Free fermions in disguise: an open chain of eight spins with multi-spin terms

Each site has a spin ½ with Pauli matrices X, Y, Z, and a string is a product of these. Enclose the lowest eigenvalue E₀ of
  (a) H = −X₁ − Z₁X₂ − Z₁Z₂X₃ − Z₁Z₂Z₃X₄ − Z₃Z₄X₅ − Z₄Z₅X₆ − Z₆X₇ − Z₇X₈
  (b) H = −X₁ − Z₁X₂ − Z₁Z₂X₃ − Z₁Z₂Z₃X₄ − Z₃Z₄X₅ − 2Z₄Z₅X₆ − Z₆X₇ − Z₇X₈
  (c) H = −2X₁ − 2Z₁X₂ − 2Z₁Z₂X₃ − 2Z₁Z₂Z₃X₄ − 2Z₃Z₄X₅ − 2Z₄Z₅X₆ − Z₆X₇ − Z₇X₈
  (d) H = −2X₁ − 2Z₁X₂ − Z₁Z₂X₃ − 3Z₁Z₂Z₃X₄ − 2Z₃Z₄X₅ − 3Z₄Z₅X₆ − 3Z₆X₇ − 3Z₇X₈

Bounds, including intermediate ones, are rounded outwards (lower ones down, upper ones up). Percentages come from the rounded numbers as printed.

(a) A sum Σ aP of mutually anticommuting strings squares to Σ a², so it is at least −√(Σ a²). Splitting the terms into such groups,
  −X₁ − Z₁X₂ − Z₁Z₂X₃ − Z₁Z₂Z₃X₄ ≥ −√(1 + 1 + 1 + 1) = −2
  −Z₃Z₄X₅ − Z₄Z₅X₆ ≥ −√(1 + 1) = −√2
  −Z₆X₇ − Z₇X₈ ≥ −√(1 + 1) = −√2
and E₀ ≥ −2 − 2√2 ≥ −4.8285.

Among earlier terms, the j-th anticommutes with just those from number k on, where k = 1, 1, 1, 3, 4, 6, 7 for j = 2 to 8. As k never falls, the anticommutation graph is a unit interval graph, with no claw and no chordless cycle beyond triangles. By the theorem of Fendley and of Elman, Chapman and Flammia, the levels are then all the sums Σ ±ε, where the 1/ε² are the roots of Q(u), the sum over commuting subsets of terms of Π(−u·coefficient²). Let Qⱼ be Q for the first j terms. A subset either omits the j-th term or omits its neighbours. From Q₀ = 1,
  Q₁ = Q₀ − uQ₀ = 1 − u
  Q₂ = Q₁ − uQ₀ = 1 − 2u
  Q₃ = Q₂ − uQ₀ = 1 − 3u
  Q₄ = Q₃ − uQ₀ = 1 − 4u
  Q₅ = Q₄ − uQ₂ = 1 − 5u + 2u²
  Q₆ = Q₅ − uQ₃ = 1 − 6u + 5u²
  Q₇ = Q₆ − uQ₅ = 1 − 7u + 10u² − 2u³
  Q₈ = Q₇ − uQ₆ = 1 − 8u + 16u² − 7u³
So x = ε² is a root of x³ − 8x² + 16x − 7:
  0.78 < ε < 0.79, where it goes from about −0.0016 to 0.11
  1.49 < ε < 1.5, where it goes from about 0.033 to −0.11
  2.27 < ε < 2.28, where it goes from about −0.15 to 0.47

Hence E₀ ≥ −0.79 − 1.5 − 2.28 = −4.57 and E₀ ≤ −4.540, with a gap of at least 1.56 to the next distinct level. Numerically (uncertified) E₀ ≈ −4.5450, so the first bound was 6.2% too low.

(b) Grouping the terms,
  −X₁ − Z₁X₂ − Z₁Z₂X₃ ≥ −√(1 + 1 + 1) = −√3
  −Z₁Z₂Z₃X₄ − Z₃Z₄X₅ − 2Z₄Z₅X₆ ≥ −√(1 + 1 + 4) = −√6
  −Z₆X₇ − Z₇X₈ ≥ −√(1 + 1) = −√2
and E₀ ≥ −√2 − √3 − √6 ≥ −5.5958.

From Q₀ = 1,
  Q₁ = Q₀ − uQ₀ = 1 − u
  Q₂ = Q₁ − uQ₀ = 1 − 2u
  Q₃ = Q₂ − uQ₀ = 1 − 3u
  Q₄ = Q₃ − uQ₀ = 1 − 4u
  Q₅ = Q₄ − uQ₂ = 1 − 5u + 2u²
  Q₆ = Q₅ − 4uQ₃ = 1 − 9u + 14u²
  Q₇ = Q₆ − uQ₅ = 1 − 10u + 19u² − 2u³
  Q₈ = Q₇ − uQ₆ = 1 − 11u + 28u² − 16u³
So x = ε² is a root of x³ − 11x² + 28x − 16:
  0.9 < ε < 0.91, where it goes from about −0.0057 to 0.21
  1.61 < ε < 1.62, where it goes from about 0.086 to −0.20
  2.75 < ε < 2.76, where it goes from about −0.85 to 1.0

Hence E₀ ≥ −0.91 − 1.62 − 2.76 = −5.29 and E₀ ≤ −5.260, with a gap of at least 1.8 to the next distinct level. Numerically E₀ ≈ −5.2679, so the first bound was 6.2% too low.

(c) Grouping the terms,
  −2X₁ − 2Z₁X₂ − 2Z₁Z₂X₃ − 2Z₁Z₂Z₃X₄ ≥ −√(4 + 4 + 4 + 4) = −4
  −2Z₃Z₄X₅ − 2Z₄Z₅X₆ ≥ −√(4 + 4) = −2√2
  −Z₆X₇ − Z₇X₈ ≥ −√(1 + 1) = −√2
and E₀ ≥ −4 − 3√2 ≥ −8.2427.

From Q₀ = 1,
  Q₁ = Q₀ − 4uQ₀ = 1 − 4u
  Q₂ = Q₁ − 4uQ₀ = 1 − 8u
  Q₃ = Q₂ − 4uQ₀ = 1 − 12u
  Q₄ = Q₃ − 4uQ₀ = 1 − 16u
  Q₅ = Q₄ − 4uQ₂ = 1 − 20u + 32u²
  Q₆ = Q₅ − 4uQ₃ = 1 − 24u + 80u²
  Q₇ = Q₆ − uQ₅ = 1 − 25u + 100u² − 32u³
  Q₈ = Q₇ − uQ₆ = 1 − 26u + 124u² − 112u³
So x = ε² is a root of x³ − 26x² + 124x − 112:
  1.08 < ε < 1.09, where it goes from about −1.2 to 0.30
  2.16 < ε < 2.17, where it goes from about 2.1 to −0.20
  4.48 < ε < 4.49, where it goes from about −12 to 14

Hence E₀ ≥ −1.09 − 2.17 − 4.49 = −7.75 and E₀ ≤ −7.720, with a gap of at least 2.16 to the next distinct level. Numerically E₀ ≈ −7.7416, so the first bound was 6.5% too low.

(d) Grouping the terms,
  −2X₁ − 2Z₁X₂ − Z₁Z₂X₃ ≥ −√(4 + 4 + 1) = −3
  −3Z₁Z₂Z₃X₄ − 2Z₃Z₄X₅ − 3Z₄Z₅X₆ ≥ −√(9 + 4 + 9) = −√22
  −3Z₆X₇ − 3Z₇X₈ ≥ −√(9 + 9) = −3√2
and E₀ ≥ −3 − 3√2 − √22 ≥ −11.9331.

From Q₀ = 1,
  Q₁ = Q₀ − 4uQ₀ = 1 − 4u
  Q₂ = Q₁ − 4uQ₀ = 1 − 8u
  Q₃ = Q₂ − uQ₀ = 1 − 9u
  Q₄ = Q₃ − 9uQ₀ = 1 − 18u
  Q₅ = Q₄ − 4uQ₂ = 1 − 22u + 32u²
  Q₆ = Q₅ − 9uQ₃ = 1 − 31u + 113u²
  Q₇ = Q₆ − 9uQ₅ = 1 − 40u + 311u² − 288u³
  Q₈ = Q₇ − 9uQ₆ = 1 − 49u + 590u² − 1305u³
So x = ε² is a root of x³ − 49x² + 590x − 1305:
  1.68 < ε < 1.69, where it goes from about −7.6 to 3.7
  3.8 < ε < 3.81, where it goes from about 8.4 to −6.9
  5.62 < ε < 5.63, where it goes from about −44 to 12

Hence E₀ ≥ −1.69 − 3.81 − 5.63 = −11.13 and E₀ ≤ −11.100, with a gap of at least 3.36 to the next distinct level. Numerically E₀ ≈ −11.1201, so the first bound was 7.3% too low.